Boundary terms in a cluster bound for the extended Hubbard model of polythienoacene

An infinite chain of C2S units is modelled by one π orbital on each of the sites A, B (carbon); C (sulfur). Each cell's bonds, with the far end's cell offset in brackets, are of three types:
  α: A–B, with t = 2.6
  β: B–A(1), with t = 2.2
  γ: A–C, C–B(1), with t = 1.7
Coordination numbers are 3 for A and B, and 2 for C.

  H = Σ_bonds [−t T_ij + V q_i q_j] + Σ_sites (U/2) q_i²,

with T_ij = Σ_σ (c†_iσ c_jσ + h.c.) and q_i = n_i − Z_i. Here V = 2 and U = 8; Z = 1 on A and B; Z = 2 on C. Energies are in eV. There are n = 4/3 electrons per site, or 4 per cell, and e is the ground-state energy per site.

Take the cluster A0 B0 A1 B1 C1, with sites numbered 1 to 5 in that order. Sites are named by position, so B1 is site B of cell 1. Which equalities between the means of equivalent operators raise its lower bound on e most, starting from equal weights?

Bounds are rounded outwards (lower ones down, upper ones up). Gaps and percentages come from the printed numbers.

Averaging a ground state over the lattice's symmetries keeps its energy and gives equivalent terms equal means. The equivalent sites are A ~ B. So if a cluster operator h has the same total coefficient, for each type of term, as one cell of H − μ Σ q_i, then 3e = ⟨h⟩, which is at least the lowest level λ of h over all sectors of particle number and Sᶻ. Each bound has its own best μ, and a cluster's means refer to a mixture of the lowest states of h with the right density. The cluster has the bonds α 12 34, β 23, γ 35. Equal weights give
  h = −1.3(T_12 + T_34) − 2.2 T_23 − 3.4 T_35 + 2(q_1² + q_2² + q_3² + q_4²) + 4 q_5² + (q_1 q_2 + q_3 q_4) + 2 q_2 q_3 + 4 q_3 q_5 − μ[0.5(q_1 + q_2 + q_3 + q_4) + q_5],
and e ≥ −2.0976 at μ ≈ 3.26. The largest sector has 100 states. Some of the means that should agree are (uncertified)
  q_1² 0.223, q_2² 0.404, q_3² 0.445, q_4² 0.256;
  T_12 1.155, T_34 1.030;
  q_1 0.093, q_2 0.121, q_3 −0.008, q_4 0.173.

Upper bounds come from trial states. Uncorrelated sites, filled at random so as to minimize just the on-site terms, have energy 0. A Hartree–Fock state (local spins up to 0.18, hardly any net spin) gives e ≤ −1.3936. Matrix-product states of bond dimension 16, 40 and 100 give e ≤ −1.5571, −1.5688 and −1.5692. A gap is the distance from a lower bound to −1.5692, relative to the energy 1.5692 gained over the uncorrelated sites.

If operators F and G are equivalent in the lattice, a multiple of F − G may be added to h, and the best one forces ⟨F⟩ = ⟨G⟩. We write S_i for the spin at i, X_ij = Σ_σ (c†_iσ c_jσ + h.c.)(n_i,−σ − ½), S_ij = ½ c†_i σ c_j + h.c. (σ being the Pauli matrices) and R_kij = c†_k↑ c†_k↓ (c_i↓ c_j↑ + c_j↓ c_i↑) + h.c. For the five types of operator whose means disagree most, among simple ones on up to three orbitals, imposing just the most violated relation gives
  q_3² − q_1², with mean 0.222: e ≥ −2.0497;
  X_43 − X_34, with mean 0.216: e ≥ −2.0814;
  q_4 − q_3, with mean 0.181: e ≥ −2.0835;
  X_23 − X_32, with mean 0.174: e ≥ −2.0846;
  q_4 q_3² − q_3 q_4², with mean 0.156: e ≥ −2.0761.
Each step below makes such trials and keeps the best, reoptimizing all coefficients. An arrow is a translation, and ~ another symmetry.
step | F | G | their sites | ⟨F⟩, ⟨G⟩ before | both after | lower bound | its rise as a share of the starting gap
1 | q_3² | q_1² | A1 → A0 | 0.445, 0.223 | 0.397 | −2.0497 | 9.1%
2 | T_12 | T_34 | A0 B0 → A1 B1 | 1.361, 1.061 | 1.203 | −2.0072 | 8.0%
3 | q_1² T_23 | q_4² T_23 | A0 B0 A1 ~ B1 B0 A1 | 0.446, 0.235 | 0.346 | −1.9814 | 4.9%
4 | q_4 q_3² | q_3 q_4² | B1 A1 ~ A1 B1 | 0.078, −0.053 | 0.010 | −1.9677 | 2.6%
5 | q_1 T_34 | q_4 T_12 | A0 A1 B1 ~ B1 A0 B0 | 0.342, 0.073 | 0.110 | −1.9518 | 3.0%
6 | S_1·S_23 | S_4·S_23 | A0 B0 A1 ~ B1 B0 A1 | 0.043, −0.041 | −0.003 | −1.9432 | 1.6%
7 | R_213 | R_324 | B0 A0 A1 ~ A1 B0 B1 | 0.339, 0.283 | 0.306 | −1.9354 | 1.5%
8 | q_3² | q_2² | A1 ~ B0 | 0.388, 0.340 | 0.383 | −1.9273 | 1.5%
9 | q_2² | q_4² | B0 → B1 | 0.383, 0.344 | 0.379 | −1.9192 | 1.5%
10 | q_1 | q_2 | A0 ~ B0 | 0.101, 0.065 | 0.089 | −1.9182 | 0.2%
11 | q_3² T_24 | q_2² T_13 | A1 B0 B1 ~ B0 A0 A1 | 0.001, −0.044 | −0.019 | −1.9159 | 0.4%
12 | S_1·S_34 | S_4·S_12 | A0 A1 B1 ~ B1 A0 B0 | 0.013, 0.002 | 0.007 | −1.9150 | 0.2%
13 | q_3 q_4 | q_1 q_2 | A1 B1 → A0 B0 | −0.179, −0.188 | −0.181 | −1.9143 | 0.1%
14 | q_4 | q_3 | B1 ~ A1 | 0.084, 0.074 | 0.077 | −1.9139 | 0.1%
15 | q_2 q_4² | q_3 q_1² | B0 B1 ~ A1 A0 | 0.037, 0.026 | 0.031 | −1.9133 | 0.1%

At step 3 the largest mismatch, 0.261 between q_1 T_23 and q_4 T_23, would have gained 0.0077, against 0.0258 for the one kept. Steps 3, 4, 5, 6, 7, 11, 12 and 15 bring in operators that h did not contain. Rounded to three decimals, the final certificate, at μ = 1.371, adds to h
  1.577(q_3² − q_1²) + 0.772(T_12 − T_34) − 0.246(q_1² T_23 − q_4² T_23) + 0.463(q_4 q_3² − q_3 q_4²) + 0.025(q_1 T_34 − q_4 T_12) + 0.739(S_1·S_23 − S_4·S_23) + 0.861(R_213 − R_324) + 2.594(q_3² − q_2²) + 1.547(q_2² − q_4²) + 0.306(q_1 − q_2) + 0.33(q_3² T_24 − q_2² T_13) + 0.717(S_1·S_34 − S_4·S_12) + 0.596(q_3 q_4 − q_1 q_2) + 0.333(q_4 − q_3) + 0.299(q_2 q_4² − q_3 q_1²).
With 0, 1, 2, … electrons the lowest levels are about 41.48, 19.44, 3.80, −1.39, −4.07, −5.26, −5.740, −5.740, −5.62, −1.31, 9.26. The proved minimum gives e ≥ −5.7400/3 ≥ −1.9134. A separate certificate, not shown, has less rounded coefficients, and its own minimum over all particle numbers gives −1.9133.

Optimizing the weights of H's terms imposes 8 relations and gives −1.9328. Whole families, with P_ij = c†_i↑ c†_i↓ c_j↓ c_j↑ + h.c. and Y_ij = Σ_σ (c†_iσ c_jσ + h.c.)(n_i,−σ − n_j,−σ)², add to that:
family | more relations | lower bound | share of that gap closed
+ S_k·S_ij | 6 | −1.9143 | 5.1%
+ q_k² S_i·S_j | 6 | −1.9150 | 4.9%
+ R_kij | 6 | −1.9159 | 4.6%
+ q_k T_ij | 6 | −1.9160 | 4.6%
+ S_i·S_j | 2 | −1.9165 | 4.5%
+ X_ij | 7 | −1.9189 | 3.8%
+ P_ij | 2 | −1.9204 | 3.4%
+ q_i q_j² | 7 | −1.9225 | 2.8%
+ q_k² T_ij | 6 | −1.9225 | 2.8%
+ q_k S_i·S_j | 6 | −1.9234 | 2.6%
+ q_i q_j | 1 | −1.9256 | 2.0%
+ q_i² q_j² | 2 | −1.9302 | 0.7%
+ T_ij | 1 | −1.9309 | 0.5%
+ q_k q_i q_j | 2 | −1.9321 | 0.2%
+ Y_ij | 2 | −1.9321 | 0.2%
+ the families on up to two orbitals together | 24 | −1.9118 | 5.8%
+ the families on up to three orbitals together | 62 | −1.9116 | 5.8%
The first eight families' largest mismatches at the optimized weights are S_1·S_24 0.368 against S_4·S_13 0.270; q_3² S_2·S_4 −0.002 against q_2² S_1·S_3 −0.036; R_213 0.350 against R_324 0.282; q_3 T_24 −0.250 against q_2 T_13 −0.301; S_2·S_4 0.075 against S_1·S_3 0.032; X_21 0.081 against X_12 0.028; P_13 −0.004 against P_24 −0.044; q_2 q_1² 0.027 against q_1 q_2² −0.001.
The last row took 1 s from a warm start, and the 15 chosen relations reach 99.1% of its gain over their starting point.

The gap 0.3424 of the best bound splits among the terms of H by the difference of their uncertified means:
term | coefficient per site | mean in the bound | in the best trial state | part of the gap
q_i² on A and B | 8/3 | 0.379 | 0.344 | −0.093
q_i² on C | 4/3 | 0.163 | 0.134 | −0.039
T_ij on α bonds | −13/15 | 1.350 | 1.441 | −0.079
q_i q_j on α bonds | 2/3 | −0.181 | −0.190 | −0.006
T_ij on β bonds | −11/15 | 1.100 | 0.761 | 0.249
q_i q_j on β bonds | 2/3 | −0.135 | −0.080 | 0.037
T_ij on γ bonds | −17/15 | 0.745 | 0.536 | 0.237
q_i q_j on γ bonds | 4/3 | −0.081 | −0.054 | 0.036

Result: −1.9116 ≤ e ≤ −1.5692 eV, a gap of 22%. The lower bound comes from adding the families on up to three orbitals together, by a separate certificate that is not shown. The best mean-field energy found, −1.3936, is too high by 0.1756 to 0.5180.